Zero-point energy of ²⁰⁵Tl¹⁹F⁺ from local energies

The ²Σ⁺ state of ²⁰⁵Tl¹⁹F⁺, not rotating and with electron spin ignored, is modelled in cm⁻¹ on the whole line by

H = −13.27 d²/dx² + V, V = 1466y² + 270y³ + 50y⁴, y = 1 − e⁻ˣ < 1.

Here x = 3.7(r − 2.132) for a bond length r in Å, and the reduced mass 17.387 u gives the kinetic coefficient K = 13.27. V was fitted to B3LYP/def2-TZVPP energies from 1.98 to 2.45 Å (rms error 0.1 cm⁻¹ about its unrounded minimum) and made to keep a single well outside that range; the rounded numbers define H.

Enclose the lowest eigenvalue E₀, and test the spectroscopic formulas for ²⁰⁵Tl¹⁹F⁺ against it. All claims are about this model, not about experiment.

Bounds, including any figure marked "at least", are rounded outwards (lower ones down, upper ones up). Slacks and percentages come from the printed numbers.

Expanding, V = 1466(x² − 0.8158x³ + 0.3412x⁴ + …). Perturbation theory then gives levels Y₀₀ + ωₑ(v + ½) − ωₑxₑ(v + ½)², with ωₑ = 2√(13.27·1466) = 278.95390, ωₑxₑ = 9.76910 and Dunham's constant Y₀₀ = −0.23424.

A Morse curve D(y − η)² has levels (2v + 1)√(KD)(1 − η) − K(v + ½)². With D = 1116.6 and η = −0.0183, V minus that curve is about −0.3739 − 40.87y + 349.4y² + 270y³ + 50y⁴, which is at least −1.52 (lowest at y = 0.055). So

E₀ ≥ √(13.27·1116.6)·1.0183 − 13.27/4 − 1.52 ≥ 119.1.

For A = d/dx + W(y), H = K A†A + U with U = V − KW² + K(1 − y)dW/dy, so E₀ ≥ min U. A linear W repeats the Morse comparison. A term wy² in W would cancel the 270y³ at w ≈ 0.972, and keeps U bounded below for |w| < √(50/13.27) = 1.94. Take

W = −0.4075 + 10.47y + 0.965y²,
U ≈ 136.733 − 0.09223y − 3.844y² + 1.852y³ + 37.64y⁴.

U has minima 136.633 at y = −0.239 and 136.635 at y = 0.214, so E₀ ≥ 136.63. That removes 99% of the Morse bound's slack. It is still 0.18 under the best upper bound below, 136.807140. In an uncertified grid solution the discarded K⟨A†A⟩ accounts for 0.00084 cm⁻¹, and the rest is the mean of U above the bound.

From above, take φ = exp(−10.13x − 10.5e⁻ˣ). Integrating by parts, 21⟨yⁿ⁺¹⟩ = (0.74 − n)⟨yⁿ⟩ + n⟨yⁿ⁻¹⟩, so ⟨y⟩ = 0.03524, ⟨y²⟩ = 0.0471828, ⟨y³⟩ = 0.0005250 and ⟨y⁴⟩ = 0.006684. The kinetic energy is 13.27·10.13/2, and

E₀ ≤ ⟨H⟩ ≈ 67.2126 + 69.1699 + 0.1418 + 0.3342, at most 136.859.

The local energy Hφ/φ ≈ 137.52 − 36.23y + 2.982y² + 270y³ + 50y⁴ has variance σ² = 45.711. Also V ≥ 1146(y + 0.053)² − 13.4, which puts E₁ above 346.3. Temple's inequality, E₀ ≥ ⟨H⟩ − σ²/(E₁ − ⟨H⟩), then lowers ⟨H⟩ by 45.711/(346.3 − 136.859) ≈ 0.2183, to E₀ ≥ 136.640.

Now multiply φ by a polynomial F(y). Any positive ψ gives Barta's bound E₀ ≥ min Hψ/ψ, which is the factorization with W = −ψ′/ψ; a linear program chooses F for it. Temple's bound uses the F of lowest energy (Ritz's). Each slack is the distance below 136.807140, relative to the anharmonic shift |E₀ − ωₑ/2| = 2.67.

degree ≤ | Barta | slack | Temple | slack | Ritz (upper) | time
0 | −4151.5 | 161000% | 136.640 | 6.3% | 136.859 | 300 ms
2 | −573.0 | 26600% | 136.68 | 4.8% | 136.852 | 400 ms
4 | 135.2 | 60% | 136.8000 | 0.27% | 136.8084 | 400 ms
6 | 136.67 | 5.1% | 136.80698 | 0.0060% | 136.807156 | 600 ms
8 | 136.7977 | 0.35% | 136.807137 | 0.00011% | 136.807140 | 1.0 s

Barta's certificate for degree ≤ 6 is F = 1 + 0.03884y + 0.036y² − 0.2993y³ − 0.267y⁴ − 0.165y⁵. Its local energy dips to 136.682 at y = −0.528, 136.676 at y = −0.074 and 136.676 at y = 0.272, while φ has an rms width of 0.21 in y. Sturm's theorem shows that neither F nor (H − 136.67)(Fφ)/φ has a root with y ≤ 1.

Barta's bound passes Temple's for φ alone at degree 6. For ²⁰⁵Tl¹⁹F⁺ the best enclosure is 136.807137 ≤ E₀ ≤ 136.807140 cm⁻¹. Hence ωₑ/2 = 139.48 is too high by at least 2.6, ωₑ/2 − ωₑxₑ/4 = 137.035 is too high by at least 0.22 and ωₑ/2 − ωₑxₑ/4 + Y₀₀ = 136.80044 is too low by at least 0.0066.

Gaps and ratios use the printed bounds unless stated. Intermediate decimals and uncertified values are each rounded from full precision. The final lower bound is the table's at degree 8, and the worked certificates are lower rungs.